Order of two Bloch levels at Γ in a tetragonal lattice with space group P4₃2₁2

A particle in the infinite continuum has H = −∇² + V, with

V = 0.6 C₁ − 0.4 C₂
C₁ = sin(x + y) cos z + sin(x − y) sin z
C₂ = sin 2x sin y + sin x sin 2y

The coordinates are the phases bᵢ·r of the cell's reciprocal basis, so ∇² = ∂x² + ∂y² + 1.5∂z², with energies in units of ħ²b₁²/2m. Reciprocal vectors G = (h, j, l) have integer entries, and |G|² = h² + j² + 1.5l².

At Bloch vector k = (0, 0, 0), sector A is even under (x, y, z) → (−y + π, x + π, z + 3π/2), and odd under (−x + π, y + π, −z + 3π/2). Sector B is odd under (−x, −y, z + π) and (−y, −x, −z + π). Bound their lowest levels, E_A and E_B, and Δ = E_B − E_A.

Bounds are rounded outwards (lower ones down, upper ones up), and each term in a sum's upper bound is rounded up. Percentages, and bounds on Δ for this V, come from the printed numbers.

Term by term V ≥ −(0.6×2 + 0.4×2) = −2, and subdividing the cell proves V ≥ v = −1.2.

Sector A has symmetrized waves of kinetic energy 1, 2.5, 3.5, …, of which four are needed.

function | kinetic energy t | mean square
f₁ = cos x − cos y | 1 | 1
f₂ = sin x cos z + sin x sin z − sin y cos z + sin y sin z | 2.5 | 1
f₃ = sin(2x + y) cos z + sin(2x − y) sin z − sin(x + 2y) cos z − sin(x − 2y) sin z | 6.5 | 1
f₄ = sin 3x sin y − sin x sin 3y | 10 | 1/2

C₁f₁ = −(1/2) f₂ + (1/2) f₃
C₂f₁ = (1/2) f₄
Vf₁ = −0.3 f₂ + 0.3 f₃ − 0.2 f₄

So f₁ has energy θ = 1, and squared couplings (after normalization) w₂ = 0.3² = 0.09, w₃ = 0.3² = 0.09 and w₄ = 0.2²/2 = 0.02. W = V − v is nonnegative with mean 1.2 in f₁, so Cauchy–Schwarz gives W ≥ |Wf₁⟩⟨Wf₁|/⟨f₁, Wf₁⟩ (Aronszajn). This rank-one term lifts the lowest level of −∇² + v from −0.2 to at least E, for any E between that and the next level, 1.3, at which Σ w/(t + v − E) ≤ 1.2²/(E + 0.2) − 1.2. At E = 0.81 the left side is 0.09/0.49 + 0.09/4.49 + 0.02/7.99 ≤ 0.184 + 0.021 + 0.003 = 0.208 and the right is at least 0.225, so E_A ≥ 0.81. V averages 0 in f₂, so f₁ + u f₂ has energy (1 − 0.6 u + 2.5 u²)/(1 + u²), and u = 0.19 gives E_A ≤ 0.95.

Sector B starts at t = 1, 1.5, 2, …, of which ten are needed.

function | t | mean square
g₁ = sin x + sin y | 1 | 1
g₂ = sin(x + y) | 2 | 1/2
g₃ = cos x cos z + cos y cos z | 2.5 | 1/2
g₄ = cos x sin z − cos y sin z | 2.5 | 1/2
g₅ = sin 2x + sin 2y | 4 | 1
g₆ = cos(2x + y) cos z + cos(x + 2y) cos z | 6.5 | 1/2
g₇ = cos(2x − y) sin z − cos(x − 2y) sin z | 6.5 | 1/2
g₈ = sin(2x + 2y) | 8 | 1/2
g₉ = sin(3x + y) + sin(x + 3y) | 10 | 1
g₁₀ = sin(3x − y) − sin(x − 3y) | 10 | 1

C₁g₁ = (1/2) g₃ − (1/2) g₄ − (1/2) g₆ − (1/2) g₇
C₂g₁ = (1/2) g₂ + (1/2) g₅ − (1/2) g₈ − (1/4) g₉ + (1/4) g₁₀
Vg₁ = −0.2 g₂ + 0.3 g₃ − 0.3 g₄ − 0.2 g₅ − 0.3 g₆ − 0.3 g₇ + 0.2 g₈ + 0.1 g₉ − 0.1 g₁₀

Here θ = 1, and w₂ = 0.2²/2 = 0.02, w₃ = 0.3²/2 = 0.045, w₄ = 0.3²/2 = 0.045, w₅ = 0.2² = 0.04, w₆ = 0.3²/2 = 0.045, w₇ = 0.3²/2 = 0.045, w₈ = 0.2²/2 = 0.02, w₉ = 0.1² = 0.01 and w₁₀ = 0.1² = 0.01. Now W has mean 1.2, and E = 0.29 lies between −0.2 and 0.3. The sum is 0.02/0.51 + 0.09/1.01 + 0.04/2.51 + 0.09/5.01 + 0.02/6.51 + 0.02/8.51 ≤ 0.040 + 0.090 + 0.016 + 0.018 + 0.004 + 0.003 = 0.171, against 1.2²/0.49 − 1.2 ≥ 1.738, so E_B ≥ 0.29. V averages 0 in g₃, so g₁ + u g₃ has energy (1 + 0.3 u + 1.25 u²)/(1 + 0.5 u²), and u = −0.2 gives E_B ≤ 0.98.

So far −0.66 ≤ Δ ≤ 0.17, which leaves the order open. Now let P project on a sector's n functions of least kinetic energy, listed above or not. Ritz's upper bound ignores the rest. Schur's lower bound keeps the couplings to them, but lowers V to −1.2 among them. Aronszajn's lowers W = V + 1.2 ≥ 0 to WP(PWP)⁻¹PW, and also bounds the second level, which Temple's inequality needs.

sector | n | Ritz (upper) | Schur | Aronszajn | Temple | (upper − best lower)/splitting | time
A | 1 | 1.00 | 0.79 | 0.82 | 0.62 | 478% | 4 ms
A | 3 | 0.942 | 0.918 | 0.918 | 0.867 | 64% | 4 ms
A | 7 | 0.9259 | 0.9225 | 0.9226 | 0.9095 | 8.8% | 4 ms
A | 16 | 0.923049 | 0.922974 | 0.922974 | 0.922502 | 0.20% | 5 ms
A | 36 | 0.9229856 | 0.9229809 | 0.9229810 | 0.9229275 | 0.012% | 7 ms
A | 80 | 0.92298125 | 0.92298124 | 0.92298124 | 0.92298119 | 2.7×10⁻⁵% | 14 ms
B | 1 | 1.00 | 0.29 | 0.29 | no bound | 1884% | 4 ms
B | 3 | 0.98 | 0.76 | 0.79 | 0.15 | 504% | 4 ms
B | 7 | 0.922 | 0.872 | 0.875 | 0.486 | 125% | 4 ms
B | 16 | 0.8913 | 0.8842 | 0.8844 | 0.7818 | 18% | 6 ms
B | 38 | 0.88545 | 0.88527 | 0.88527 | 0.88083 | 0.48% | 8 ms
B | 87 | 0.8852876 | 0.8852860 | 0.8852860 | 0.8852098 | 0.0042% | 19 ms
B | 193 | 0.88528609 | 0.88528608 | 0.88528608 | 0.88528587 | 2.7×10⁻⁵% | 74 ms

Hence −0.03769517 ≤ Δ ≤ −0.03769515, and B is lower. Among all the levels at this k (uncertified), E_A is band 5 and E_B is shared by bands 3 and 4.

First-order perturbation theory gives Δ = 0, missing the splitting. Second order gives 1 − 0.09/1.5 − 0.09/5.5 − 0.02/9 ≈ 0.9214141 for A, which is provably too low, by about 4.2% of |Δ|. For B it gives 1 − 0.02/1 − 0.09/1.5 − 0.04/3 − 0.09/5.5 − 0.02/7 − 0.02/9 ≈ 0.8852237, which is provably too low, by about 0.17% of |Δ|.

With λV in place of V, the two unrounded second-order sums predict Δ ≈ −0.03619 λ².

λ | predicted | certified Δ
−1 | −0.0362 | [−0.0377, −0.0376]
0.25 | −0.00226 | [−0.00227, −0.00226]
0.5 | −0.00905 | [−0.00917, −0.00916]
1 | −0.0362 | [−0.0377, −0.0376]
2 | −0.145 | [−0.152, −0.151]
4 | −0.579 | [−0.480, −0.479]